Diffusion coefficient of Metropolis Kawasaki dynamics of a lattice gas with nearest-neighbour attraction

Each site of an infinite chain is empty (0) or holds a particle (1). Strings of adjacent sites change at these rates:
0100 ⇌ 0010: 1 both ways
0101 ⇌ 0011: 1 forward, 1/2 back
1100 ⇌ 1010: 1/2 forward, 1 back
1101 ⇌ 1011: 1 both ways
The equilibrium is a Markov chain along the line, in which 1 follows 0 with probability 1/3 and 0 follows 1 with probability 1/2. Particles are conserved, so there is no gap: if nothing else is conserved, hydrodynamics predicts that a wave of small wave number k relaxes at the rate Dk². Bound the Green–Kubo coefficient D.

Bounds are rounded outwards (lower ones down, upper ones up). Percentages come from the printed bounds, and the one after “at least” is rounded down.

The density is 2/5, and the particle number's variance per site is χ = (6/25)(7/6)/(5/6) = 42/125. By the Varadhan–Spohn formula, Dχ is the infimum of ΣPc(d + δG)². The sum is over the forward moves, of probability P, rate c and particle displacement d, and δG is the change in any weighted count G of local patterns. G = 0 gives Dχ ≤ (1/15) + (1/30) + (1/15)(1/2) + (1/30) = 1/6, so D ≤ 125/252.

Upper bounds. Let N count a pattern, with * for any site. Scaling one count optimally removes b²/A, where b = ΣPc·d·δG and A = ΣPc·δG². For G = N(1*11) − N(11*1), the flux Pc splits by (d, δG) as (1, −1): 1/27, (1, 0): 47/540, (1, 1): 1/27, (1, 2): 1/180. The distinct gains from a pattern of up to 4 sites that contains no 0, alone or less its mirror image:
G | b | A | D ≤
N(1*11) | 1/180 | 113/2160 | 0.4943
N(1*11) − N(11*1) | 1/90 | 13/135 | 0.4923

Lower bounds. Take other reversible rates a, of either sign, on the same moves, such that forward minus backward rates in a window equal h(window less its last site) − h(window less its first). Then ΣPa·δG = 0 for every G, and Cauchy–Schwarz gives Dχ ≥ (ΣPad)²/Σ(Pa²/c).
With each rule padded to 4 sites, take a = 3 for 0100→0010, 4 for 0101→0011, 2 for 1100→1010, 3 for 1101→1011. Then h = 3[*1*] − [*11] − [1*1] − [11*] + 2[111], where brackets test a pattern. So Dχ ≥ (17/30)²/(59/30), and D ≥ 0.4859.
With each rule padded to 6 sites, take a = 13 for 001000→000100, 12 for 001001→000101, 12 for 101000→100100, 11 for 101001→100101, 14 for 001010→000110, 16 for 001011→000111, 12 for 101010→100110, 14 for 101011→100111, 7 for 011000→010100, 6 for 011001→010101, 8 for 111000→110100, 7 for 111001→110101, 11 for 011010→010110, 12 for 011011→010111, 12 for 111010→110110, 13 for 111011→110111. Then h = 13[**1**] − [**1*1] − 6[**11*] + 2[**111] + [*1**1] − 2[*1*1*] − 3[*1*11] − 6[*11**] + 9[*111*] + [*1111] + [1**1*] − [1*1**] − [1*1*1] + [1*111] − 3[11*1*] + [11*11] + 2[111**] + [111*1] + [1111*] − 2[11111]. So Dχ ≥ (98/45)²/(15557/540), and D ≥ 0.4899.

Optimizing over all patterns, or all such rates, within a window:
sites | independent choices of a | D ≥ | D ≤ | seconds
2 | – | – | 0.4961 | <0.01
3 | – | – | 0.4961 | <0.01
4 | 2 | 0.4865 | 0.49222 | <0.01
5 | – | – | 0.49187 | 0.01
6 | 4 | 0.4901 | 0.49180 | 0.03
7 | – | – | 0.491778 | 0.1
8 | 10 | 0.49149 | 0.491772 | 0.8
10 | 32 | 0.491691 | – | 2

So 0.491691 ≤ D ≤ 0.491772, a width of 0.016% of the upper bound. The uncorrelated estimate G = 0 is too high by at least 0.86%.